Temple's bound by hand for the lowest S level of (p̄, K⁻, ⁹Be)

Particle 1 is an antiproton of mass 1.901, 2 is a kaon of mass 1, and 3 is a ⁹Be nucleus of mass 17, idealized as nonrelativistic point charges in continuous space. With ħ, e and the kaon's mass set to 1,
H = p₁²/3.802 + p₂²/2 + p₃²/34 − 4/r₁ − 4/r₂ + 1/r₁₂,
where r₁ and r₂ are measured from particle 3 and p₃ = −p₁ − p₂.
The S sector has L = 0 and even parity. Its continuum starts at E∞ = −13.67842971…, the 1s energy of (p̄, ⁹Be), whose reduced mass is about 1.710. Enclose its lowest level E₁ with a single exponential, relative to the binding energy B = E∞ − E₁.

Bounds are rounded outwards (lower ones down, upper ones up). Gaps and the final percentages come from the printed numbers.

Removing the recoil. Particle 3's kinetic energy and a share of particle 1's attraction form a hydrogenic problem, so p₃²/34 − 0.402/r₁ ≥ −17 × 0.402²/2. That leaves an atom with a fixed centre:
H ≥ H′ = p₁²/3.802 + p₂²/2 − 3.598/r₁ − 4/r₂ + 1/r₁₂ − 1.37363…

The next level. Removing the positive term 1/r₁₂ lowers the first levels to −21.6784… (1s1s), −15.6784… (1s2s) and −14.5673… (1s3s). On 1s1s and 1s2s, r₁₂ has the matrix D ≈ [0.4452, −0.1269; −0.1269, 1.520], and by Cauchy–Schwarz 1/r₁₂ is at least the operator that is D⁻¹ on them and 0 elsewhere (Bazley's projection). Adding D⁻¹ to their energies gives [−19.3775, 0.1921; 0.1921, −15.0045], with eigenvalues −19.386 and −14.996. 1s3s and the higher states stay put, so, rounding down, E₂ ≥ −15. With no level in between, (H − E₁)(H + 15) ≥ 0, which is Temple's E₁ ≥ ⟨H⟩ − σ²/(−15 − ⟨H⟩) for a state with ⟨H⟩ < −15 and variance σ².

An uncorrelated function. Take φ = exp(−6.8r₁ − 3.4r₂), with θᵢ the angle at particle i:
Hφ/φ ≈ −19.6420 − 0.02294/r₁ − 0.4/r₂ + 1/r₁₂ − 1.36 cos θ₃.
Here ⟨1/r₁⟩ = 6.8, ⟨1/r₂⟩ = 3.4, ⟨1/r₁₂⟩ = 374/135 and ⟨cos θ₃⟩ = 0, so ⟨H⟩ ≈ −19.6420 − 0.1560 − 1.3600 + 2.7704 = −18.3876, which rounds up to −18.387. Also ⟨1/r₁₂²⟩ = 2312/45 − (36992/675) ln(2) ≈ 13.39, ⟨1/r₁²⟩ = 92.48, ⟨1/(r₁r₁₂)⟩ = 4624/225, ⟨1/r₂²⟩ = 23.12, ⟨1/(r₂r₁₂)⟩ = 578/45, ⟨cos² θ₃⟩ = 1/3 and ⟨cos θ₃/r₁₂⟩ = 68/135. The covariances of 1/r₁, 1/r₂, 1/r₁₂ and cos θ₃ are
[46.24, 0, 1.713, 0; 0, 11.56, 3.425, 0; 1.713, 3.425, 5.715, 0.5037; 0, 0, 0.5037, 0.3333].
Weighted by the coefficients in Hφ/φ, the diagonal gives 0.02 + 1.85 + 5.72 + 0.62 and the cross terms −4.19, so σ² ≈ 4.02. Subtracting 4.02/3.387 gives −19.574 ≤ E₁ ≤ −18.387.

A correlated function. Take φ = exp(−6.8r₁ − 3.6r₂ + 0.3r₁₂):
Hφ/φ ≈ −20.45187 − 0.022935/r₁ − 16/(85r₂) + 0.54219/r₁₂ + 1.0731 cos θ₁ + 1.08 cos θ₂ − 1.44 cos θ₃.
Here ⟨1/r₁⟩ = 40372/6053, ⟨1/r₂⟩ ≈ 3.3540, ⟨1/r₁₂⟩ = 32109/12106, ⟨cos θ₁⟩ = 2628/6053, ⟨cos θ₂⟩ = 4964/6053 and ⟨cos θ₃⟩ = −219/6053, so ⟨H⟩ ≈ −20.45187 − 0.15297 − 0.63134 + 1.43806 + 0.46590 + 0.88570 + 0.05210 = −18.39442, which rounds up to −18.394. The covariances of 1/r₁, 1/r₂, 1/r₁₂, cos θ₁, cos θ₂ and cos θ₃ are
[44.982, −0.14410, 1.7291, −0.82808, 0.48032, 0.069007; −0.14410, 11.525, 3.2662, 0.48032, −0.45914, 0.020256; 1.7291, 3.2662, 5.1137, −0.14125, −0.26681, 0.48032; −0.82808, 0.48032, −0.14125, 0.27081, −0.039237, −0.23002; 0.48032, −0.45914, −0.26681, −0.039237, 0.090807, −0.067521; 0.069007, 0.020256, 0.48032, −0.23002, −0.067521, 0.33043].
Weighted by the coefficients in Hφ/φ, the diagonal gives 0.0237 + 0.4084 + 1.5033 + 0.3118 + 0.1059 + 0.6852 and the cross terms −1.0827, so σ² ≈ 1.956. Subtracting 1.956/3.394 gives −18.971 ≤ E₁ ≤ −18.394.

For scale, a separate calculation with 91 Hylleraas terms gives −18.448131 ≤ E₁ ≤ −18.448085, whose upper end gives B ≈ 4.77. These are several choices of exp(−αr₁ − βr₂ + γr₁₂), some tuned on a coarse grid:
choice | α, β, γ | E₁ ≤ | σ² | E₁ ≥ | gap/B
hydrogenic | 6.8392…, 34/9, 0 | −18.242 | 5.65 | −19.99 | 0.37
tuned for ⟨H⟩ at γ = 0 | 6.6, 3.2, 0 | −18.411 | 4.94 | −19.860 | 0.30
tuned for Temple at γ = 0 | 6.8, 3.4, 0 | −18.387 | 4.02 | −19.574 | 0.25
tuned for ⟨H⟩ | 6.6, 3.2, 0.05 | −18.4135 | 4.481 | −19.727 | 0.28
tuned for Temple | 6.8, 3.6, 0.3 | −18.394 | 1.956 | −18.971 | 0.12
exact cusps | 6.8392…, 34/9, 0.6552… | −18.2996 | 4.423 | −19.641 | 0.28

One more term, ψ = (1 + t f) exp(−6.8r₁ − 3.6r₂ + 0.3r₁₂), with t chosen for the lower bound:
f | t | E₁ ≤ | σ² | E₁ ≥ | gap/B
r₁₂² | −0.18 | −18.365 | 1.643 | −18.854 | 0.10
r₁r₂ cos θ₃ | 0.6 | −18.4257 | 1.044 | −18.731 | 0.064
(r₁ − r₂)² | 0.095 | −18.4037 | 1.783 | −18.928 | 0.11
r₂² | 0.41 | −18.383 | 1.79 | −18.913 | 0.11
The table leaves out f = r₁₂, r₁r₂, r₁, r₂ and (r₁₂ − r₂), each of which removes under 3% of the lower bound's error. For f = r₁r₂ cos θ₃, in Lehmann's form, E₁ ≥ −15 + ‖(H + 15)ψ‖²/⟨ψ|H + 15|ψ⟩ ≈ −15 − (13.478 − 2.4012t + 1.9263t²)/(3.3944 + 0.086698t − 0.094525t²), which at t = 0.6 is at least −18.731.

Measured from −18.448085, that function's upper bound is 0.47% of B higher and its lower bound 5.9% lower, against 68% without repulsion. Bazley's small matrix itself gives E₁ ≥ −19.39, which is 20% lower.